How low can the lattice energy of rigid-ion CaAl₂O₄ be, over all crystal structures?

Ions are modelled as classical hard spheres with central point charges: Ca²⁺ of radius 1 Å, Al³⁺ of radius 0.55 Å and O²⁻ of radius 1.4 Å. Two ions that don't overlap have the energy Z_i Z_j/r, with r in Å, so the unit is e²/(4πε₀ Å), about 14.4 eV. The radii only define a model, which needn't reproduce a real compound. Bound E₀, the infimum of the Ewald energy per formula unit over all periodic arrangements with the composition CaAl₂O₄, at any density and with any cell.

Bounds are rounded outwards (lower ones down, upper ones up), and the separate crystals' energies up. Gaps come from the printed bounds, as does the final percentage saved, which is rounded up.

Onsager spreads each charge over its ion's surface. By Newton's theorem no pair energy changes, and the total with the self-energies Z²/(2R) is a nonnegative field energy. So E₀ ≥ −(4/1 + 18/0.55 + 16/1.4)/2 ≈ −(4 + 32.7273 + 11.4286)/2 ≥ −24.08. Shells of like sign may overlap, since that only lowers their repulsion. So the cations' shells can grow by δ if the anions' shrink by δ. The best δ solves 4/(1 + δ)² + 18/(0.55 + δ)² = 16/(1.4 − δ)², and δ = 0.48 gives E₀ ≥ −(4/1.48 + 18/1.03 + 16/0.92)/2 ≈ −(2.7027 + 17.4757 + 17.3913)/2 ≥ −18.79.

The contact distances are Ca–Ca 2, Ca–Al 1.55, Ca–O 2.4, Al–Al 1.1, Al–O 1.95, O–O 2.8, and the radius ratios are 0.71 and 0.39. Each structure type (or its antitype) below has its free parameters tuned within a range and is shrunk until ions touch. Only the nearest shells are listed.
type | O around Ca | O around Al | touching, to 0.5% | volume (Å³) | E, at most
spinel | 4 at 2.41, 12 at 4.02 | 6 at 2.20, 2 at 3.78 | Ca–O, O–O | 108 | −14.173
K₂NiF₄ (c/a = 2.8) | 4 at 2.40, 2 at 2.56 | 1 at 1.95, 4 at 3.27 | Ca–O, Al–O | 155 | −12.004
The first is Fd-3m (origin choice 1) with a = 9.519, Ca at (0, 0, 0), Al at (5/8, 5/8, 5/8), O at (0.396, 0.396, 0.396). Separate crystals, CaO (rock salt type, −2.912) + Al₂O₃ (corundum type, −12.395), give −15.307, which is lower.
The spinel type lies 4.617 above the better smearing bound. No shells overlap in it, so all of that is field energy.

More generally, replace each pair energy by a smooth h_ij(r) that is no larger beyond contact. If the matrix of Fourier transforms ĥ_ij(k) is positive semidefinite, the sum of h over all pairs and self-pairs is a sum of squares over k, so E₀ ≥ −[h_CaCa(0) + 2h_AlAl(0) + 4h_OO(0)]/2. A semidefinite program takes h_ij as a Gaussian-smoothed pair energy plus a polynomial in r² times a Gaussian, and interval arithmetic verifies it. Its dual is the relaxed optimum, a set of neighbour shells (uncertified, and counted only above 0.02 neighbours) that no crystal need have. Gaps are relative to the best lattice energy found.
method | O touching Ca | O touching Al | h_CaCa(0), h_AlAl(0), h_OO(0) | lower bound | gap | seconds (per Gaussian width)
ionic radii | – | – | 4.000, 16.364, 2.857 | −24.08 | 57% | –
shifted radii | – | – | 2.703, 8.738, 4.348 | −18.79 | 23% | –
degree 3 | 5.67 | 8.21 | 2.326, 6.832, 4.391 | −16.78 | 9.6% | 0.3
degree 7 | 4.02 | 7.08 | 2.1664, 6.5044, 4.3078 | −16.204 | 5.9% | 0.8
degree 15 | 4.12 | 6.93 | 2.183, 6.543, 4.257 | −16.149 | 5.5% | 2.0
degree 23 | 4.12 | 6.93 | 2.1824, 6.5411, 4.2573 | −16.147 | 5.5% | 2.5
So −16.147 ≤ E₀ ≤ −15.307.

nearest shells | relaxed optimum | spinel type
Ca around Ca | 2.79 at 3.92, 8.27 at 7.02 | 4 at 4.12, 12 at 6.73
Al around Ca | 5.31 at 3.47, 12.2 at 5.58 | 12 at 3.95, 16 at 6.18
O around Ca | 4.12 at 2.40, 5.71 at 3.97 | 4 at 2.41, 12 at 4.02
Al around Al | 11.1 at 3.03, 1.95 at 3.75 | 6 at 3.37, 12 at 5.83
O around Al | 6.93 at 1.95, 12.8 at 3.48 | 6 at 2.20, 2 at 3.78
O around O | 12.4 at 2.80, 9.79 at 4.21 | 3 at 2.80, 6 at 3.39
Without the hard cores between like charges, the bound falls to −16.78, and the optimum has O–O pairs at 2.42.

So forming CaAl₂O₄ from the separate crystals above can save at most 5.5% of their lattice energy.